Exactly solvable pieces for the SU(3) Heisenberg model on the bilayer breathing kagome lattice, J = (1, 3/4, 2/3)

SU(3) spins, each with three colours, sit on the infinite bilayer breathing kagome lattice. Its 2D cell has six sites (A1 to A6), and A2(1,−1) is A2 shifted by (1,−1) cells. Each cell's 15 bonds form three symmetry classes:
class 1, J₁ = 1: A1–A2, A1–A3, A2–A3, A4–A5, A4–A6, A5–A6 (in a layer, making triangles)
class 2, J₂ = 3/4: A1–A2(1,−1), A1–A3(0,−1), A2–A3(−1,0), A4–A5(0,−1), A4–A6(1,−1), A5–A6(1,0) (in a layer, making triangles)
class 3, J₃ = 2/3: A1–A4, A2–A6, A3–A5 (rungs, making dimers)
H = Σ J Pᵢⱼ counts each bond once, and Pᵢⱼ swaps two sites' colours. Bound the ground-state energy per site, e.

Decimal bounds are rounded outwards (lower ones down, upper ones up). Gaps and percentages come from the printed numbers.

Let pₖ be the mean of ⟨P⟩ over class k. The classes have 1, 1 and 1/2 bonds per site, so e = p₁ + (3/4)p₂ + (1/3)p₃. An operator inequality on a small piece, averaged over its symmetry copies, constrains p₁, p₂ and p₃ in any state. Minimizing e under such constraints gives a lower bound. A piece's sites are numbered as listed. The sum C of all swaps within a set equals Σ (column − row) over the boxes of its Young diagram, which has at most three rows, and subsets' diagrams combine by the Littlewood–Richardson rule. Diagrams are given by row lengths, in the order of the C terms.

Single bonds allow −1 ≤ p₁, p₂, p₃ ≤ 1, so e ≥ −25/12, with the optimum p = (−1, −1, −1).

Stars.
(a) On the four-arm star {A1, A2, A3, A3(0,−1), A2(1,−1)}, P₁₂+P₁₃+P₁₄+P₁₅ = C(1…5) − C(2…5) has minimum −2, at [2,2,1] [2,2] (C = −2, 0) and [3,1,1] [3,1] (C = 0, 2), and next −1, at [4,1] [4] (C = 5, 6). Its bonds 1–2, 1–3 (class 1) and 1–4, 1–5 (class 2) give 2p₁ + 2p₂ ≥ −2, which the last optimum's −4 violates.
(b) The four-arm star {A1, A2, A3, A4, A3(0,−1)} has the levels of (a). Its bonds 1–2, 1–3 (class 1), 1–5 (class 2) and 1–4 (class 3) give 2p₁ + p₂ + p₃ ≥ −2, which the last optimum's −4 violates.
(c) On the five-arm star {A1, A2, A3, A4, A3(0,−1), A2(1,−1)}, P₁₂+P₁₃+P₁₄+P₁₅+P₁₆ = C(1…6) − C(2…6) has minimum −2, at [3,2,1] [3,2] (C = 0, 2) and [4,1,1] [4,1] (C = 3, 5), and next −1, for example at [2³] [2,2,1] (C = −3, −2). Its bonds 1–2, 1–3 (class 1), 1–5, 1–6 (class 2) and 1–4 (class 3) give 2p₁ + 2p₂ + p₃ ≥ −2, which the last optimum's −5 violates.
By (a), (b) and (c), e = (1/6)(2p₁ + 2p₂) + (1/4)(2p₁ + p₂ + p₃) + (1/12)(2p₁ + 2p₂ + p₃) ≥ −1/3 − 1/2 − 1/6 = −1, now at p = (−1, 0, 0).

Simplices gain nothing, as p = (−1, 0, 0) still satisfies both inequalities kept for these pieces: 3p₂ ≥ −3, from equal weights on the triangle {A1, A3(0,−1), A2(1,−1)}; and 3p₁ ≥ −3, from equal weights on the triangle {A1, A2, A3}.

Complete multipartite pieces.
(d) On the square {A1, A5, A3, A4} (opposite corners first), P₁₃+P₁₄+P₂₃+P₂₄ = C(1…4) − C(3,4) − C(1,2) has minimum −2, at [2,1,1] [2] [1,1] (C = −2, 1, −1) and [2,2] [2] [2] (C = 0, 1, 1), up to swapping like groups of sites, and next 0, for example at [2,1,1] [1,1] [1,1] (C = −2, −1, −1). Its bonds 1–3, 2–4 (class 1) and 1–4, 2–3 (class 3) give 2p₁ + 2p₃ ≥ −2, which the last optimum's −2 just meets.
They gain nothing, as p = (−1, 0, 0) still satisfies both inequalities kept for these pieces. The other is 2p₂ + 2p₃ ≥ −2, from equal weights on the square {A1, A5(0,−1), A4, A3(0,−1)} (opposite corners first).

Pieces with weighted inner bonds gain nothing, as p = (−1, 0, 0) still satisfies all 16 inequalities kept for these pieces, which aren't listed here.

Trial states give upper bounds.
A group of n sites, antisymmetrized in n colours, has P = −1 inside. Between groups of n and m sites with s colours in common, ⟨P⟩ = s/(nm).
Colour {A1, A2} with 1,2, {A3} with 3, {A4} with 3 and {A5, A6} with 1,2, and repeat in every cell. Then p₁ = (2 × (−1) + 4 × 0)/6 = −1/3, p₂ = (4 × 0 + 2 × 1/2)/6 = 1/6 and p₃ = (2 × 0 + 1/2)/3 = 1/6, so e ≤ −11/72 < −0.1527.
Colour {A1, A2, A3} with 1,2,3 and {A4, A5, A6} with 1,2,3, and repeat in every cell. Then p₁ = −1, p₂ = 1/3 and p₃ = 1/3, so e ≤ −23/36 < −0.6388.
Random colours have e = 25/36, and the second state gains 4/3 on that.

Each row keeps the pieces above it, except in the last column. Gaps run from the exact fractions above to the −23/36 of the second state, relative to that gain.
pieces added | inequalities kept for these pieces (the strongest for each left side) | e ≥ | gap | e ≥ from these and single bonds
single bonds | 6 | −2.0834 | 108% | −2.0834
stars | 13 | −1.0000 | 27% | −1.0000
simplices | 2 | −1.0000 | 27% | −2.0834
complete multipartite pieces | 2 | −1.0000 | 27% | −1.7500
pieces with weighted inner bonds | 16 | −1.0000 | 27% | −2.0834
The last column also rests on:
  for complete multipartite pieces, e = (2/3)p₁ + (3/4)p₂ + (1/6)(2p₁ + 2p₃) ≥ −2/3 − 3/4 − 1/3 = −7/4
Of the inequalities kept in all rows together, 26 aren't printed above, as no bound in the table needs them.

So −1.0000 ≤ e ≤ −0.6388. The second state leaves slack 2/3 in (a), 2/3 in (b) and 1 in (c). Multiplied by 1/6, 1/4 and 1/12, that is 31%, 46% and 23% of the gap of 13/36. With e ≤ −23/36, single bonds and the lettered inequalities force p₁ ≤ 0.334; p₂ ≤ 0.482.

Varying J₂ alone needs no new inequality. The bound is then a broken line:
J₂ | optimal p | e ≥
0 to 1 | (−1, 0, 0) | −1
1 to 2 | (0, −1, 0) | −J₂